Which orbitals give the best lower bound from a few operators: one Cl–O σ bond and three lone pairs of methyl hypochlorite with its O–Cl bond stretched to 2.30 Å

Methyl hypochlorite (CH₃ClO, SMILES COCl), with its O–Cl bond stretched from 1.71 to 2.30 Å. Its heavy atoms lie in the xy plane. We keep 8 electrons in 5 localized RHF/6-31G* orbitals, and freeze the other 26. Filled in the mean field: 1 = pz(O), 2 = σ(O–Cl), 3 = p(Cl), 4 = pz(Cl). Empty: 5 = σ*(O–Cl).

Let a_p and b_p remove an up and a down electron from orbital p, and E_pq = a_p†a_q + b_p†b_q. Then H = Σ h_pq E_pq + ½ Σ (pq|rs) (E_pq E_rs − δ_qr E_ps) is defined by these rounded integrals, with h_pq = h_qp and (pq|rs) = (qp|rs) = (rs|pq). Any others are set to zero. That can drop small repulsion integrals. With that and the rounding, this H is only a model of the active space. Energies are in millihartree.
h11 = −3099, h22 = −3246, h33 = −3043, h44 = −3045, h55 = −3086, h14 = −11, h23 = 2, h25 = −15, h35 = −1
(11|11) = 794, (11|22) = 438, (11|33) = 215, (11|44) = 216, (11|55) = 530, (22|22) = 461, (22|33) = 366, (22|44) = 366, (22|55) = 461, (33|33) = 529, (33|44) = 471, (33|55) = 334, (44|44) = 529, (44|55) = 334, (55|55) = 511
(12|12) = 17, (15|15) = 24, (23|23) = 17, (24|24) = 17, (25|25) = 185, (34|34) = 29, (35|35) = 14, (45|45) = 14
(11|14) = −6, (11|25) = 224, (22|25) = 29, (33|25) = −118, (44|25) = −118, (55|14) = −3, (55|25) = 98
(12|15) = 19, (12|24) = 2, (12|45) = −2, (14|25) = −2, (23|35) = −15, (24|45) = −15

E₀ is the lowest energy of this finite-basis H for 8 electrons with total spin 0. ⟨H⟩ is linear in the moments γ_pq = ⟨E_pq⟩ and Γ(pq|rs) = ⟨E_pq E_rs⟩ − δ_qr γ_ps, the spin-free one- and two-electron reduced density matrices (RDMs). As H is real, we can take the state to be real, with γ_pq = γ_qp and Γ(pq|rs) = Γ(rs|pq) = Γ(qp|sr). Minimizing ⟨H⟩ over all values of the moments that meet a chosen set of necessary conditions is a semidefinite program, and gives a lower bound (the variational 2-RDM method, or bootstrap).

Our operators are the excitations E_pq, the triplet excitations M_pq = √6 b_p†a_q, the singlet pairs S_pq = b_q a_p + b_p a_q, the triplet pairs T_pq = √6 a_q a_p, the hole pairs S† and T†, and c_p = √2 a_p and c†. The square roots only clear fractions. Averaging a state over all directions of its spin leaves γ and Γ unchanged, so we always do so, for trial states too. Then γ and Γ determine the averages of our operators' products. Normal ordering gives
⟨M_pq†M_rs⟩ = 3δ_pr γ_qs − Γ(qp|rs) − 2Γ(qs|rp)
⟨S_pq†S_rs⟩ = Γ(pr|qs) + Γ(ps|qr)
⟨T_pq†T_rs⟩ = Γ(pr|qs) − Γ(ps|qr)
For holes, add 2δ_pq w_rs + 2δ_rs w_pq − δ_ps w_rq − δ_rq w_ps to each Γ(pq|rs), where w = δ − γ.

The N-representability conditions that we impose are:
- Sum rules, two for the number of electrons and one for the total spin: Σ γ_pp = 8, Σ_r Γ(pq|rr) = 7γ_pq and Σ_r Γ(pr|rq) = −2γ_pq.
- Box bounds: 0 ≤ γ_pp ≤ 2, 0 ≤ Γ(pp|qq) ≤ 4, and any other γ is within ±1 and Γ within ±2.
- ⟨A†A⟩ ≥ 0 for each single operator A above.
- The square O†O has ⟨O†O⟩ ≥ 0 for every real combination O of the operators in a chosen basis, so that their moment matrix ⟨A†B⟩ is positive semidefinite. It has a block for each type of operator, and the constant 1 counts as type E. Complete blocks give the P (S, T), Q (S†, T†) and G (E, M) conditions. With only two holes, Q alone would already be exact.

This H is small enough to diagonalize, so we do that first. To make a trial state, we take the main kets of the exact lowest state, and optimize and round their amplitudes. This trial state, which we don't normalize, gives an upper bound. In its kets, pq creates the singlet pair a_p†b_q† + a_q†b_p†, and pp creates a_p†b_p†.
ψ = 100|11 22 33 44⟩ − 35|11 33 44 55⟩ + 5|11 25 33 44⟩ − 4|22 33 44 55⟩ − |11 22 33 55⟩ − |11 22 44 55⟩
Its energy is U ≈ −14490.807, and its correlation energy, counted from its first ket, is 66. The orbitals hold 2.00, 1.78, 2.00, 2.00 and 0.22 electrons. By the gap we mean U minus the lower bound, and by a gain or loss a rise or fall of the lower bound. We also solve with complete blocks beforehand, and use that bound and E₀ to judge our progress and decide when to stop.

We start with these operators in the basis:
Complete blocks: E, S, T
The bound is then −14515.94.

A complete block is the same condition in any orbitals, but a few operators are not, and nor are the box bounds. We add up to 12 operators in these orbitals, and then start again in atom-centred orbitals that span the same space. To set that budget, we made a first run in each set of orbitals, not shown here. Each could go past 12 operators while its gap was still large, but had to stop once it had 24 or more. They added 12 and 8 respectively. We took the smallest number, but at least 12. At each step we look for single operators or small groups that would rule out the current minimizer, and shortlist them, mainly by cheap estimates that use ψ. We try each candidate by solving again, and keep the one that raises the bound most per operator. Those that we show or work through are picked afterwards: the winner, and a sample that favours large gains and violations. Choices are made before rounding, and ties or very near ties are broken arbitrarily. Gains, losses and computed bounds follow from the rounded gaps, so a very small gain or loss shows as zero. Moments, matrix entries, weights and other diagnostics are each rounded from unrounded values, so they can disagree in the last digits, or show as zero when small. Numbers are computed in floating point unless they are called proved. Proved bounds are rounded outwards, and the windows between them come from the printed numbers, as do percentages. By the minimizer we mean the optimal moments, taken near their analytic centre if they aren't unique.

The dual solution is a certificate: it writes ⟨H⟩ as the bound plus nonnegative terms, such as weighted squares. A term's slack is its value in ψ, so the slacks add up to the gap and show where the bound, or ψ, falls short. In a tight certificate, an operator's square can therefore have a large weight only if the operator nearly annihilates ψ. A certificate's split into squares isn't unique, so squares that we quote in different places can come from different splits. If a square averages to −v at the minimizer, forcing it up to zero should raise the bound by about kv²/2, where k is its stiffness. A new operator often gains more than that, since it allows other squares too. One extra solve gives the stiffness of every square: 1/k = gᵀ(∇²Φ)⁻¹g, where g is the gradient of that average with respect to the independent moments, and Φ = −μ Σ log det is the interior-point solver's barrier, summed over the blocks and scalar inequalities, at the central path's point with μ = gap/200.

Step 1. The gap is 25.13. We try 22 candidates, and show 9.
Slack in each block or other part of the certificate, leaving out any that rounds to zero: single operators 6.2, E 16.6, S 2.3.
(a) The minimizer has γ55 = 0.57 (0.22 in ψ) and Γ(24|45) = 0.13 (−0.06 in ψ; coefficient −30 in ⟨H⟩, counting every term with this moment). For A = T24† and B = T45†,
⟨A†A⟩ = 6 − 3γ22 − 3γ44 + Γ(22|44) − Γ(24|42) = 0
⟨A†B⟩ = 3γ25 + Γ(24|45) − Γ(25|44) = 0.09, ⟨B†B⟩ = 6 − 3γ44 − 3γ55 + Γ(44|55) − Γ(45|54) = 0
So O = A − B has ⟨O†O⟩ = −0.18, against 0 in ψ.
Adding T24† and T45† would give the enlarged matrix the lowest eigenvalue −0.089, whose eigenvector's square has stiffness 220, which suggests a gain of 0.87. They gain 0.82.
(b) The minimizer has Γ(22|55) = 0.98 (0.01 in ψ). For A = M25, B = M52 and C = M14,
⟨A†A⟩ = 3γ55 − 2Γ(22|55) − Γ(25|52) = 0
⟨A†B⟩ = −3Γ(25|25) = 1.98, ⟨B†B⟩ = 3γ22 − 2Γ(22|55) − Γ(25|52) = 3.84
⟨A†C⟩ = −2Γ(12|54) − Γ(14|52) = 0.25, ⟨B†C⟩ = −Γ(14|25) − 2Γ(15|24) = −0.17, ⟨C†C⟩ = 3γ44 − 2Γ(11|44) − Γ(14|41) = 0.22
So O = A − 0.4B − 0.3C has ⟨O†O⟩ = −1.1, against 0.01 in ψ.
Adding M14, M25 and M52 would give eigenvalue −0.91 and stiffness 15, so we expect 6.2. They gain 5.38.
(c) The minimizer has γ22 = 1.85 (1.78 in ψ) and γ55 = 0.57 (0.22 in ψ). For A = S22† and B = S55†,
⟨A†A⟩ = 4 − 4γ22 + 2Γ(22|22) = 0
⟨A†B⟩ = 2Γ(25|25) = −1.32, ⟨B†B⟩ = 4 − 4γ55 + 2Γ(55|55) = 2.44
So O = A + 0.4B has ⟨O†O⟩ = −0.67, against 0.009 in ψ.
Adding S22† and S55† would give eigenvalue −0.58 and stiffness 97, so we expect 16. They gain 7.86.
Gains from other candidates: M13 and M31 → 0.05; M25 and M52 → 5.15; S33† and S44† → 2.23; T12† and T15† → 0.86; T12†, T15† and T45† → 1.03; T15†, T24† and T45† → 1.10.
We keep S22† and S55†. To see why S22† and S55† go together, note that S22†|11 33 44 55⟩ = S55†|11 22 33 44⟩. These kets have amplitudes −35 and 100 in ψ, so they cancel in S22† + 0.35 S55†. Its square averages to 0 in ψ, against 0.43 for S22† alone. The new certificate has S55† in the square of S22† + 0.38 S55†, with weight 15.

Step 2. The gap is 17.27. We try 22 candidates.
As a check, we then solve for each operator not yet in block S†, with these gains: S11† → 3.84; S12† → 0.00; S13† → 0.00; S14† → 0.20; S15† → 0.00; S23† → 0.01; S24† → 0.00; S25† → 0.81; S33† → 1.01; S34† → 0.00; S35† → 0.00; S44† → 1.00; S45† → 0.00.
The best of these is also the best of our candidates. We keep S11†, which puts a singlet pair into pz(O). Since S11† puts an electron into the nearly full pz(O), it nearly annihilates ψ, and its square averages to only 0.0057 there. The new certificate has S11† in the square of S11† + 0.13 S55† + 0.09 S22†, with weight 29, and its cross terms with S11† supply 15 of the coefficient 24 of Γ(15|15) in ⟨H⟩.

Step 3. The gap is 13.43. We try 22 candidates, and show 11.
Terms with most slack, taking at most one from each block: the square of E45 − 0.86 E42 − 0.43 E15 − 0.37 E21 + … with weight 22 has 3.4.
(a) The minimizer has γ14 = 0.05 (0.00 in ψ; coefficient −22 in ⟨H⟩) and Γ(11|22) = 3.36 (3.55 in ψ). For A = T12† and B = T24†,
⟨A†A⟩ = 6 − 3γ11 − 3γ22 + Γ(11|22) − Γ(12|21) = 0
⟨A†B⟩ = 3γ14 + Γ(12|24) − Γ(14|22) = 0.15, ⟨B†B⟩ = 6 − 3γ22 − 3γ44 + Γ(22|44) − Γ(24|42) = 0
So O = A − B has ⟨O†O⟩ = −0.30, against 0 in ψ.
Adding T12† and T24† would give eigenvalue −0.15 and stiffness 33, so we expect 0.37. They gain 0.36.
(b) The minimizer has Γ(12|15) = −0.16 (0.00 in ψ; coefficient 38 in ⟨H⟩), Γ(11|11) = 1.85 (2.00 in ψ), γ55 = 0.43 (0.22 in ψ), γ11 = 1.92, γ22 = 1.76, Γ(22|55) = 0.40 and Γ(25|52) = −0.16. For O = S11† + S25†,
⟨O†O⟩ = [4 − 4γ11 + 2Γ(11|11)] + [2 − γ22 − γ55 + Γ(22|55) + Γ(25|52)] + 4Γ(12|15) = 0.02 + 0.05 − 0.64 = −0.57, against 0.029 in ψ.
Adding S25† would give eigenvalue −0.31 and stiffness 80, so we expect 3.8. It gains 4.64.
Gains from other candidates: M15, M21 and M45 → 0.97; M15 and M45 → 0.48; M35 and M53 → 0.23; S25†, S33† and S44† → 11.78; S33† → 1.16; S44† → 1.04; T13† and T34† → 0.14; T15† and T45† → 0.25; T23† and T35† → 0.10.
We keep S25†, which puts a singlet pair into σ(O–Cl) and σ*(O–Cl).

Step 4. The gap is 8.79. We try 22 candidates, and show 8.
Terms with most slack: the square of E45 − 0.78 E42 − 0.38 E24 + 0.22 E54 + … with weight 28 has 3.5.
(a) The minimizer has Γ(35|35) = −0.26 (−0.02 in ψ; coefficient 14 in ⟨H⟩) and Γ(33|33) = 1.91 (2.00 in ψ). For A = S33†, B = S22† and C = S55†,
⟨A†A⟩ = 4 − 4γ33 + 2Γ(33|33) = 0
⟨A†B⟩ = 2Γ(23|23) = −0.01, ⟨B†B⟩ = 4 − 4γ22 + 2Γ(22|22) = 0.39
⟨A†C⟩ = 2Γ(35|35) = −0.51, ⟨B†C⟩ = 2Γ(25|25) = −1.06, ⟨C†C⟩ = 4 − 4γ55 + 2Γ(55|55) = 2.98
So O = A + 0.7B + 0.4C has ⟨O†O⟩ = −0.35, against 0.074 in ψ.
Adding S33† would give eigenvalue −0.28 and stiffness 17, so we expect 0.67. It gains 2.99.
(b) The minimizer has Γ(24|54) = 0.12 (0.00 in ψ; coefficient −30 in ⟨H⟩) and Γ(44|44) = 1.84 (2.00 in ψ). For A = S25†, B = S44† and C = S33†,
⟨A†A⟩ = 2 − γ22 − γ55 + Γ(22|55) + Γ(25|52) = 0.05
⟨A†B⟩ = 2Γ(24|54) = 0.25, ⟨B†B⟩ = 4 − 4γ44 + 2Γ(44|44) = 0
⟨A†C⟩ = 2Γ(23|53) = 0.14, ⟨B†C⟩ = 2Γ(34|34) = −0.12, ⟨C†C⟩ = 4 − 4γ33 + 2Γ(33|33) = 0
So O = A − B − 0.8C has ⟨O†O⟩ = −0.87, against 0.004 in ψ.
Adding S33† and S44† would give eigenvalue −0.43 and stiffness 81, so we expect 7.5. They gain 7.14, and separately they gain 2.99 and 3.08.
Gains from other candidates: M14 and M22 → 0.07; M15 and M45 → 0.45; S14† → 0.08; S23† → 0.02; S44† → 3.08; T12† and T24† → 0.26.
We keep S33† and S44†. Since S33† puts an electron into the nearly full p(Cl), it nearly annihilates ψ, and its square averages to only 0.0004 there. The new certificate has S33† in the square of S33† − 0.49 S25† + 0.43 S44† + 0.18 S55† + …, with weight 17, and its cross terms with S33† supply 12 of the coefficient 14 of Γ(35|35) in ⟨H⟩.

Step 5. The gap is 1.650. We try 22 candidates, and show 7.
add | lowest eigenvector of the enlarged matrix | eigenvalue −v | eigenvector's square in ψ | k | kv²/2 | gain
M15, M45 | 0.7 M45 + 0.7 M15 | −0.10 | 0.004 | 100 | 0.50 | 0.212
S12†, S15†, S24† | 0.7 S24† + 0.7 S12† + 0.3 S15† | −0.069 | 0 | 92 | 0.22 | 0.556
S12†, S24† | 0.7 S12† + 0.7 S24† | −0.062 | 0 | 110 | 0.21 | 0.202
S12†, S24†, S45† | 0.7 S24† + 0.7 S12† − 0.3 S45† | −0.068 | 0 | 100 | 0.23 | 0.457
T12†, T24† | 0.7 T12† − 0.7 T24† | −0.058 | 0 | 150 | 0.25 | 0.216
T14†, T25† | 0.7 T14† + 0.7 T25† | −0.036 | 0 | 31 | 0.020 | 0.023
T15†, T45† | 0.7 T15† − 0.7 T45† | −0.053 | 0 | 180 | 0.25 | 0.191
We keep S12†, S15† and S24†. The new certificate has S12† in the square of S12† + 0.89 S15† + 0.08 S24†, with weight 28, and its cross terms with S12† supply −4.3 of the coefficient −22 of γ14 in ⟨H⟩.

In tables, O combines the new operators, and perhaps some already in the basis, so that its square has a negative average at the minimizer.

Steps 6 and 7, showing only what we keep:
step | gap | add | O | ⟨O†O⟩ | in ψ | gain
6 | 1.094 | S45† | S24† − 0.8 S45† | −0.019 | 0 | 0.145
7 | 0.949 | T12†, T15† | T12† + T15† | −0.014 | 0 | 0.249

With 12 operators added, the bound is −14491.507 and the gap is 0.700.

The sum-of-squares certificate for the conditions that we chose, rounded to rational numbers and verified in exact arithmetic, proves E₀ ≥ −14491.507. These are some of its main squares:
weight | operator | slack
192 | E11 + 0.98 E25 + 0.75 E55 − 3.22 + … | 0.20
38 | S22† − 0.66 S25† + 0.32 S55† + 0.14 S33† | <0.0001
3.6 | S25 + 0.98 S55 + 0.29 S22 + 0.03 S11 + … | 0.03
Note that S55|11 33 44 55⟩ = S22|11 22 33 44⟩. These kets have amplitudes −35 and 100 in ψ, so they cancel in S55 + 0.35 S22. Its square averages to 0.0072 in ψ, against 0.44 for S55 alone.

With the trial state, we have proved −14491.507 ≤ E₀ ≤ −14490.806, a window of 0.701, or 1.1% of ψ's correlation energy. Our earlier diagonalization gave E₀ ≈ −14490.897, so the lower bound is off by 0.610 and the upper by 0.091.

Now take atom-centred orbitals. In terms of the first set of orbitals χ, they are:
1 = pz(O) ≈ χ1
2 = p(O→Cl) ≈ 0.66χ2 + 0.75χ5
3 = p(Cl→O) ≈ 0.75χ2 − 0.66χ5
4 = p(Cl) ≈ χ3
5 = pz(Cl) ≈ χ4
The integrals are rounded afresh, so E₀ may change a little:
h11 = −3099, h22 = −3171, h33 = −3162, h44 = −3043, h55 = −3045, h15 = −11, h23 = −81, h24 = 1, h34 = 2
(11|11) = 794, (11|22) = 712, (11|33) = 256, (11|44) = 215, (11|55) = 216, (22|22) = 793, (22|33) = 283, (22|44) = 231, (22|55) = 231, (33|33) = 535, (33|44) = 469, (33|55) = 469, (44|44) = 529, (44|55) = 471, (55|55) = 529
(12|12) = 40, (23|23) = 6, (34|34) = 31, (35|35) = 31, (45|45) = 29
(11|15) = −6, (11|23) = −16, (22|15) = −4, (22|23) = −14, (33|23) = 6, (44|34) = −2
(12|35) = 3, (13|35) = 2

As before, we first diagonalize H, solve with complete blocks, and make a trial state:
ψ = 20|11 23 44 55⟩ + 11|11 33 44 55⟩ + 9|11 22 44 55⟩
Its energy is U ≈ −14494.517, and its correlation energy, counted from the determinant of its most occupied natural orbitals, is 66. The orbitals hold 2.00, 0.96, 1.04, 2.00 and 2.00 electrons.

With the same starting basis, the bound is −14520.31.

Step 1. The gap is 25.79. We try 22 candidates, and show 8.
Slack by part: E 21.0, S 4.8.
Terms with most slack: the square of E11 + 0.89 E22 − 0.39 E23 − 2.1 + … with weight 126 has 9; the square of S22 + 0.88 S33 − 0.69 S23 + 0.26 S11 + … with weight 8.3 has 5.
The off-diagonal moments that lower the minimizer's energy most, relative to ψ, are Γ(12|12) = −0.32 (0.00 in ψ; coefficient 40 in ⟨H⟩), Γ(35|35) = −0.22 (0.00 in ψ; coefficient 31 in ⟨H⟩), Γ(34|43) = −1.21 (−1.04 in ψ; coefficient 31 in ⟨H⟩) and Γ(34|34) = −0.16 (0.00 in ψ; coefficient 31 in ⟨H⟩).
add | eigenvector | −v | in ψ | k | kv²/2 | gain
M12, M21, M31 | 0.6 M12 − 0.6 M21 − 0.5 M31 | −0.23 | 0.39 | 18 | 0.48 | 0.47
M22, M23, M32 | 0.6 M32 − 0.6 M23 + 0.4 M22 | −0.73 | 0.084 | 23 | 6.1 | 5.81
M23, M32, M33 | 0.7 M32 − 0.6 M23 − 0.4 M33 | −0.74 | 0.081 | 24 | 6.6 | 6.43
S11†, S22†, S23† | 0.7 S11† + 0.7 S22† + 0.3 S23† | −0.59 | 0.019 | 64 | 11 | 9.13
S11†, S22†, S23†, S33† | 0.6 S22† + 0.5 S33† + 0.5 S11† + 0.4 S23† | −0.87 | 0.063 | 30 | 11 | 15.45
S22†, S33† | 0.8 S33† + 0.6 S22† | −0.14 | 0.75 | 31 | 0.30 | 0.29
S23†, S33† | 0.9 S33† + 0.4 S23† | −0.17 | <0.001 | 560 | 8.1 | 4.69
T13†, T25† | 0.7 T13† + 0.7 T25† | −0.19 | 0 | 46 | 0.83 | 0.60
We keep S11†, S22†, S23† and S33†. Note that S33†|11 22 44 55⟩ = −S23†|11 23 44 55⟩. These kets have amplitudes 9 and 20 in ψ, so they cancel in S33† + 0.45 S23†. Its square averages to 0 in ψ, against 0.32 for S33† alone. The new certificate has S23† in the square of S33† + 0.75 S23† + 0.73 S22† + 0.07 S11†, with weight 8.9, and its cross terms with S23† supply −46 of the coefficient −162 of γ23 in ⟨H⟩.

Step 2. The gap is 10.34. We try 22 candidates, and show 7.
Slack by part: E 8.5, S 1.0, S† 0.8.
Terms with most slack: the square of E53 + 0.43 E35 − 0.22 E52 + 0.17 E25 + … with weight 34 has 3.1; the square of S22 − 0.83 S23 + 0.71 S33 + 0.13 S55 + … with weight 7.3 has 1.0; the square of S11† + 0.35 S22† + 0.19 S33† + 0.16 S23† with weight 37 has 0.8.
Off the diagonal, the energy is lowered most by Γ(35|35) = −0.19 (0.00 in ψ; coefficient 31 in ⟨H⟩), Γ(34|34) = −0.17 (0.00 in ψ; coefficient 31 in ⟨H⟩) and Γ(34|43) = −1.14 (−1.04 in ψ; coefficient 31 in ⟨H⟩).
add | eigenvector | −v | in ψ | k | kv²/2 | gain
M12, M13, M53 | 0.6 M12 + 0.6 M13 + 0.5 M53 | −0.13 | 0 | 13 | 0.11 | 0.12
M34, M42, M43 | 0.7 M42 − 0.7 M43 + 0.2 M34 | −0.20 | 0.14 | 16 | 0.32 | 0.41
M35, M52, M53 | 0.7 M52 − 0.6 M53 + 0.3 M35 | −0.23 | 0.18 | 15 | 0.40 | 0.46
S44† | 0.7 S44† + 0.6 S33† − 0.3 S22† + 0.2 S11† + … | −0.31 | 0.063 | 63 | 3.0 | 3.33
S55† | 0.7 S55† + 0.6 S33† − 0.3 S22† + 0.1 S11† + … | −0.36 | 0.066 | 80 | 5.2 | 3.52
T12†, T13† | 0.7 T12† − 0.7 T13† | −0.031 | 0 | 280 | 0.13 | 0.24
T13†, T35† | 0.7 T13† − 0.7 T35† | −0.017 | 0 | 270 | 0.04 | 0.06
We keep S55†, which puts a singlet pair into pz(Cl). The new certificate has S55† in the square of S55† + 0.12 S33† + …, with weight 61, and its cross terms with S55† supply 30 of the coefficient 31 of Γ(35|35) in ⟨H⟩.

Step 3. The gap is 6.82. We try 22 candidates, and show 10.
Off the diagonal, the energy is lowered most by Γ(34|34) = −0.18 (0.00 in ψ; coefficient 31 in ⟨H⟩), Γ(35|53) = −1.12 (−1.04 in ψ; coefficient 31 in ⟨H⟩) and Γ(12|12) = −0.04 (0.00 in ψ; coefficient 40 in ⟨H⟩).
add | eigenvector | −v | in ψ | k | kv²/2 | gain
M12, M13 | 0.7 M13 + 0.7 M12 | −0.079 | 0 | 34 | 0.11 | 0.18
M12, M13, M53 | 0.7 M12 + 0.6 M13 + 0.5 M53 | −0.12 | 0 | 14 | 0.10 | 0.21
M22, M32 | 0.9 M32 + 0.3 M22 | −0.024 | 0.013 | 190 | 0.05 | 0.15
M34, M42, M43 | 0.7 M42 − 0.7 M43 + 0.2 M34 | −0.26 | 0.15 | 23 | 0.78 | 1.07
S15† | 0.7 S15† + 0.4 S22† + 0.4 S23† + 0.3 S33† + … | −0.066 | 0.0009 | 31 | 0.07 | 0.08
S24† | 0.9 S11† − 0.4 S24† − 0.2 S33† − 0.1 S23† + … | −0.012 | 0.0064 | 25 | <0.01 | 0.01
S34† | 0.7 S34† − 0.7 S11† + 0.09 S23† + 0.06 S33† + … | −0.040 | 0.0057 | 8.6 | 0.01 | 0.01
S44† | 0.7 S44† + 0.6 S33† − 0.3 S22† + 0.09 S55† + … | −0.34 | 0.047 | 74 | 4.3 | 3.72
T12†, T13† | 0.7 T12† − 0.7 T13† | −0.055 | 0 | 350 | 0.53 | 0.97
T13†, T14† | 0.7 T13† + 0.7 T14† | −0.020 | 0 | 51 | 0.01 | 0.01
We keep S44†, which puts a singlet pair into p(Cl). The new certificate has S44† in the square of S44† + 0.08 S33† + 0.07 S55† + …, with weight 98, and its cross terms with S44† supply all of the coefficient 31 of Γ(34|34) in ⟨H⟩.

Step 4. The gap is 3.10. We try 22 candidates, and show 8.
Terms with most slack: the square of E11 + 0.92 E22 − 0.24 E23 − 2.62 + … with weight 191 has 1.3; the square of S11† + 0.68 S44† + 0.61 S55† + 0.4 S33† + … with weight 33 has 1.1.
Off the diagonal, the energy is lowered most by Γ(12|12) = −0.04 (0.00 in ψ; coefficient 40 in ⟨H⟩), Γ(34|43) = −1.09 (−1.04 in ψ; coefficient 31 in ⟨H⟩), Γ(35|53) = −1.08 (−1.04 in ψ; coefficient 31 in ⟨H⟩) and Γ(35|35) = −0.011 (0.000 in ψ; coefficient 31 in ⟨H⟩).
add | eigenvector | −v | in ψ | k | kv²/2 | gain
M13, M52 | 0.7 M52 + 0.7 M13 | −0.12 | 0 | 13 | 0.09 | 0.05
M13, M52, M53 | 0.7 M52 + 0.5 M13 − 0.4 M53 | −0.16 | 0 | 16 | 0.20 | 0.28
M23, M32, M55 | 0.7 M55 − 0.6 M32 − 0.4 M23 | −0.069 | 0.0044 | 61 | 0.15 | 0.13
M52, M53 | 0.8 M52 − 0.7 M53 | −0.10 | 0 | 60 | 0.30 | 0.27
S15† | 0.7 S15† + 0.5 S33† − 0.4 S11† − 0.2 S22† + … | −0.049 | <0.0001 | 31 | 0.04 | 0.08
S25†, S35† | 0.8 S35† + 0.6 S25† | −0.055 | 0 | 210 | 0.32 | 0.29
T12†, T13† | 0.7 T12† − 0.7 T13† | −0.055 | 0 | 860 | 1.3 | 1.77
T13†, T25†, T35† | 0.7 T25† + 0.6 T13† + 0.4 T35† | −0.083 | 0 | 65 | 0.22 | 0.32
We keep T12† and T13†.

With 8 operators added, the bound is −14495.850 and the gap is 1.333. We stop here, because little is left to gain in this way.

The sum-of-squares certificate for the conditions that we chose, rounded to rational numbers and verified in exact arithmetic, proves E₀ ≥ −14495.851. These are some of its main squares:
weight | operator | slack
217 | E22 + 0.65 E11 + 0.33 E32 − 1.99 + … | 0.20
39 | E53 + 0.51 E52 + 0.2 E13 + 0.08 E12 + … | 0.12
8.9 | S22 − 0.71 S23 + 0.49 S33 + 0.04 S11 + … | 0.09
Note that S22|11 22 44 55⟩ = S23|11 23 44 55⟩. These kets have amplitudes 9 and 20 in ψ, so they cancel in S22 − 0.45 S23. Its square averages to 0 in ψ, against 0.32 for S22 alone.

With the trial state, we have proved −14495.851 ≤ E₀ ≤ −14494.516, a window of 1.335, or 2.0% of ψ's correlation energy. Our earlier diagonalization gave E₀ ≈ −14495.362, so the lower bound is off by 0.489 and the upper by 0.846.

Each set of orbitals has its own trial state, and complete blocks would leave them gaps of 0.090 and 0.845. So to compare them, we give how far each gap is above that:
operators added, at most | localized orbitals | atom-centred orbitals
0 | 25.04 | 24.94
2 | 17.18 | 24.94
5 | 8.70 | 5.97
7 | 1.560 | 2.25
10 | 0.859 | 0.488
12 | 0.610 | 0.488
The search in atom-centred orbitals stopped at 8 operators, so its column can't improve beyond that.